How strongly can an electron–hole liquid bind?

Electrons of charge −1 and principal masses 1, 1 and 20 neutralize holes of charge 1 and principal masses 2, 2 and 20, in three dimensions, with Coulomb forces, in Hartree units. Both are fermions, whose numbers of flavours (spins and valleys, electrons first) are (1, 1), (2, 1), (6, 8), (8, 4) or (12, 1). We bound e, the least energy per hole over all numbers of particles.

The ratios of lower to upper bounds come from the printed numbers, and are rounded up.

Freeze one species, and let the other, with ν flavours and density ρ, move among them. By the Lieb–Thirring inequality its kinetic energy is at least K∫ρ^(5/3), with K = 0.3(6π²/(1.456ν))^(2/3)/m, where the geometric mean mass m is 2.715 for electrons and 4.309 for holes. Each step is rounded to the safe side.

Baxter's inequality bounds the whole Coulomb energy by −pΣ1/Dᵢ, Dᵢ being a moving particle's distance to the nearest frozen one, and p = 3. Add and subtract μ for each moving particle. Minimizing over ρ, the well (p/r − μ)₊ around each frozen particle costs at most w/√μ, with w = (π²/2)(0.6/K)^(3/2)p³. So e ≥ −μ − w/√μ.

Flavours | (1, 1) | (2, 1) | (6, 8) | (8, 4) | (12, 1)
electrons move: K | 1.306 | 0.8232 | 0.3957 | 0.3267 | 0.2493
w | 41.50 | 82.91 | 248.8 | 331.7 | 497.5
best μ | 7.55 | 12.0 | 24.9 | 30.2 | 39.6
e ≥ | −22.7 | −36.0 | −74.8 | −90.6 | −119
holes move: K | 0.8233 | 0.8233 | 0.2058 | 0.3267 | 0.8233
w | 82.90 | 82.90 | 663.3 | 331.7 | 82.90
best μ | 12.0 | 12.0 | 47.9 | 30.2 | 12.0
e ≥ | −36.0 | −36.0 | −144 | −90.6 | −36.0

Thomas–Fermi theory keeps the screening. By Teller's theorem its molecules lie above their separate atoms. For an atom of charge z, any screened potential zχ(br)/r with χ(0) = 1 gives E ≥ −1.6π(0.6/K)^(3/2)z^(5/2)I/√b − z²bJ/2, with I = ∫χ^(5/2)dy/√y and J = ∫χ′²dy. The best b turns that into −cz^(7/3)/K.

χ(y) | I, a Beta function | J | c ≤
(1 − y), cut at 1 | B(1/2, 7/2) = 0.9817 | 1 | 2.609
(1 − y)⁷, cut at 1 | B(1/2, 37/2) = 0.4149 | 49/13 | 2.287
(1 + y)^(−2) | B(1/2, 9/2) = 0.8590 | 4/5 | 2.216
(1 + y)^(−5/2) | B(1/2, 23/4) = 0.7554 | 25/24 | 2.221

By the Lieb–Oxford inequality, exchange and correlation gain at most 1.64∫ρ^(4/3). A share x of the kinetic energy caps that at 1.64²/(4xK) for each moving particle. So e ≥ −a/(1 − x) − s/x, which at best is −(√a + √s)², with the atoms' a = 2.216/K and s = 0.6724/K. Finally, split H = (T₁ + θV) + (T₂ + (1 − θ)V) to use both kinetic energies. Bounds −A and −B go with the coupling's square, so e ≥ −θ²A − (1 − θ)²B, or −AB/(A + B) at best.

Flavours | (1, 1) | (2, 1) | (6, 8) | (8, 4) | (12, 1)
electrons move: a | 1.697 | 2.692 | 5.601 | 6.783 | 8.889
s | 0.5149 | 0.8169 | 1.700 | 2.059 | 2.698
e ≥ | −4.09 | −6.48 | −13.5 | −16.4 | −21.4
holes move: a | 2.692 | 2.692 | 10.77 | 6.783 | 2.692
s | 0.8168 | 0.8168 | 3.268 | 2.059 | 0.8168
e ≥ | −6.48 | −6.48 | −26.0 | −16.4 | −6.48
electrons' θ, by Teller | 0.61 | 0.50 | 0.66 | 0.50 | 0.23
e ≥, both, by Baxter | −14.0 | −18.0 | −49.3 | −45.3 | −27.7
e ≥, both, by Teller | −2.51 | −3.24 | −8.89 | −8.20 | −4.98

From above, distant excitons with a spherical 1s orbital and the direction-averaged reduced mass 30/31 give e ≤ −0.4838. Fermi seas at hole density n give tn^(2/3) − un^(1/3), or −u²/(4t) at best.

Flavours | (1, 1) | (2, 1) | (6, 8) | (8, 4) | (12, 1)
t, kinetic | 2.737 | 2.116 | 0.7730 | 0.8396 | 1.379
u, exchange | 1.614 | 1.453 | 0.8463 | 0.9155 | 1.175
e ≤, seas | −0.237 | −0.249 | −0.231 | −0.249 | −0.250
best lower/best upper | 5.19 | 6.70 | 18.4 | 17.0 | 10.3

So the matter is stable, and its binding is known to within a factor that runs from 5.19 to 18.4.